Sharing out the kinetic energy in Li₂HeH₂⁹⁺ as an uneven chain

Nuclei 1–5, of charges 2, 1, 3, 3, 1, are fixed on the z axis at 0, 0.5, 1, 1.5 and 2.25. An electron in ℝ³, at distances r₁, …, r₅ from them, has H = −½Δ − 2/r₁ − 1/r₂ − 3/r₃ − 3/r₄ − 1/r₅ in atomic units. How well do fragments of fewer than 5 nuclei bound its ground energy E from below?

Bounds are rounded outwards (lower ones down, upper ones up). Gaps, and the percentages of them closed, come from the printed bounds.

The point group is C∞v, and no two sites are equivalent. The distances are
site | to 1 | to 2 | to 3 | to 4 | to 5
1 | 0 | 0.5 | 1 | 1.5 | 2.25
2 | 0.5 | 0 | 0.5 | 1 | 1.75
3 | 1 | 0.5 | 0 | 0.5 | 1.25
4 | 1.5 | 1 | 0.5 | 0 | 0.75
5 | 2.25 | 1.75 | 1.25 | 0.75 | 0

If H is an average of Hamiltonians with charges on fewer sites, E is at least the average of their ground energies, since H's ground state is a trial state for each of these fragments. Single atoms do best with charge 10 each and the weights 1/5, 1/10, 3/10, 3/10 and 1/10, which gives E ≥ −50. For more sites, a search with linear programs picks weights, and charges in steps of 0.5. Beyond pairs it skips some sets of sites, favouring the most spread out. Pairs are certified in spheroidal coordinates, larger fragments by Birman–Schwinger.

With nearest-neighbour pairs:
−½Δ − 6/r₁ − 3/r₂ (sites 0.5 apart) ≥ −24.26, weight 1/3
−½Δ − 6/r₃ − 4/r₄ (sites 0.5 apart) ≥ −26.61, weight 1/3
−½Δ − 6/r₃ − 4.5/r₄ ≥ −27.89, weight 1/6
−½Δ − 5.5/r₄ − 6/r₅ (sites 0.75 apart) ≥ −25.89, weight 1/6
The charges add up: (1/3)(6) = 2 on {1}; (1/3)(3) = 1 on {2}; (1/3)(6) + (1/6)(6) = 3 on {3}; (1/3)(4) + (1/6)(4.5) + (1/6)(5.5) = 3 on {4}; (1/6)(6) = 1 on {5}. So E ≥ −(1/3)(24.26) − (1/3)(26.61) − (1/6)(27.89) − (1/6)(25.89) ≥ −25.92.

With all pairs:
−½Δ − 5/r₁ − 5/r₃ (sites 1 apart) ≥ −18.12, weight 18/95
−½Δ − 5/r₁ − 5/r₄ (sites 1.5 apart) ≥ −15.93, weight 4/19
−½Δ − 5/r₂ − 5/r₄ (sites 1 apart) ≥ −18.12, weight 8/95
−½Δ − 5.5/r₂ − 5.5/r₄ ≥ −21.15, weight 2/19
−½Δ − 5/r₃ − 4.5/r₄ (sites 0.5 apart) ≥ −23.09, weight 4/19
−½Δ − 5/r₃ − 5/r₅ (sites 1.25 apart) ≥ −16.75, weight 1/5
The charges add up: (18/95)(5) + (4/19)(5) = 2 on {1}; (8/95)(5) + (2/19)(5.5) = 1 on {2}; (18/95)(5) + (4/19)(5) + (1/5)(5) = 3 on {3}; (4/19)(5) + (8/95)(5) + (2/19)(5.5) + (4/19)(4.5) = 3 on {4}; (1/5)(5) = 1 on {5}. So E ≥ −(18/95)(18.12) − (4/19)(15.93) − (8/95)(18.12) − (2/19)(21.15) − (4/19)(23.09) − (1/5)(16.75) ≥ −18.76.

With triples:
−½Δ − 1.5/r₁ − 3.5/r₃ − 3/r₄ (sites 1, 1.5, 0.5 apart) ≥ −14.12, weight 2/7
−½Δ − 3.5/r₁ − 3.5/r₃ − 3.5/r₄ ≥ −17.28, weight 22/49
−½Δ − 2/r₂ − 3.5/r₃ − 4/r₅ (sites 0.5, 1.75, 1.25 apart) ≥ −13.31, weight 1/98
−½Δ − 3/r₂ − 3.5/r₃ − 4.5/r₅ ≥ −16.06, weight 11/98
−½Δ − 4.5/r₂ − 4/r₄ − 3/r₅ (sites 1, 1.75, 0.75 apart) ≥ −16.92, weight 9/98
−½Δ − 4.5/r₂ − 4/r₄ − 3.5/r₅ ≥ −17.57, weight 5/98
The charges add up: (2/7)(1.5) + (22/49)(3.5) = 2 on {1}; (1/98)(2) + (11/98)(3) + (9/98)(4.5) + (5/98)(4.5) = 1 on {2}; (2/7)(3.5) + (22/49)(3.5) + (1/98)(3.5) + (11/98)(3.5) = 3 on {3}; (2/7)(3) + (22/49)(3.5) + (9/98)(4) + (5/98)(4) = 3 on {4}; (1/98)(4) + (11/98)(4.5) + (9/98)(3) + (5/98)(3.5) = 1 on {5}. So E ≥ −(2/7)(14.12) − (22/49)(17.28) − (1/98)(13.31) − (11/98)(16.06) − (9/98)(16.92) − (5/98)(17.57) ≥ −16.19.

With quadruples:
−½Δ − 3.5/r₁ − 3/r₃ − 3/r₄ − 0.5/r₅ (sites 1, 1.5, 2.25, 0.5, 1.25, 0.75 apart) ≥ −14.71, weight 4/7
−½Δ − 2/r₂ − 3/r₃ − 3/r₄ − 1/r₅ (sites 0.5, 1, 1.75, 0.5, 1.25, 0.75 apart) ≥ −15.23, weight 2/7
−½Δ − 3/r₂ − 3/r₃ − 3/r₄ − 3/r₅ ≥ −18.86, weight 1/7
The charges add up: (4/7)(3.5) = 2 on {1}; (2/7)(2) + (1/7)(3) = 1 on {2}; (4/7)(3) + (2/7)(3) + (1/7)(3) = 3 on {3}; (4/7)(3) + (2/7)(3) + (1/7)(3) = 3 on {4}; (4/7)(0.5) + (2/7)(1) + (1/7)(3) = 1 on {5}. So E ≥ −(4/7)(14.71) − (2/7)(15.23) − (1/7)(18.86) ≥ −15.46.

All 5 nuclei together, with 20 Sturmian shells each, give −15.401 ≤ E ≤ −15.388 in 1.4 s. Gaps are measured from −15.388.
fragments | site sets tried | lower | gap/(−E) | previous gap closed | added time
atoms | 5 | −50 | 225% | – | –
nearest-neighbour pairs | 4 | −25.92 | 68% | 70% | 0.8 s
all pairs | 10 | −18.76 | 22% | 68% | 0.8 s
triples | 7 | −16.19 | 5.2% | 76% | 6.7 s
quadruples | 4 | −15.46 | 0.47% | 91% | 12 s
About 17% of the last gap is slack in the fragments' own floors, judging by uncertified energies.

By weight, the chosen pairs are 1.05 apart, against 1.10 over all 10 pairs. Searching again without one pair takes −18.76 to −21.21 for {3,4}, −19.91 for {1,4}, −19.83 for {3,5}, −19.67 for {2,4} and −19.58 for {1,3}. The pair bound lets each fragment choose its own state, with these uncertified moments:
state | ⟨−½Δ⟩ | ⟨1/r⟩ at 1 | ⟨1/r⟩ at 2 | ⟨1/r⟩ at 3 | ⟨1/r⟩ at 4 | ⟨1/r⟩ at 5
{1,3}, charges 5, 5 | 11.0 | 2.91 | – | 2.91 | – | –
{1,4}, charges 5, 5 | 12.0 | 2.80 | – | – | 2.80 | –
{2,4}, charges 5, 5 | 11.0 | – | 2.91 | – | 2.91 | –
{2,4}, charges 5.5, 5.5 | 13.6 | – | 3.16 | – | 3.16 | –
{3,4}, charges 5, 4.5 | 12.4 | – | – | 4.16 | 3.27 | –
{3,5}, charges 5, 5 | 11.6 | – | – | 2.83 | – | 2.83
all 5 | 6.7 | 0.889 | 1.58 | 3.20 | 2.72 | 0.961
On average they pay 11.9 of kinetic energy for 30.7 of attraction, where the real state pays 6.7 for 22.1.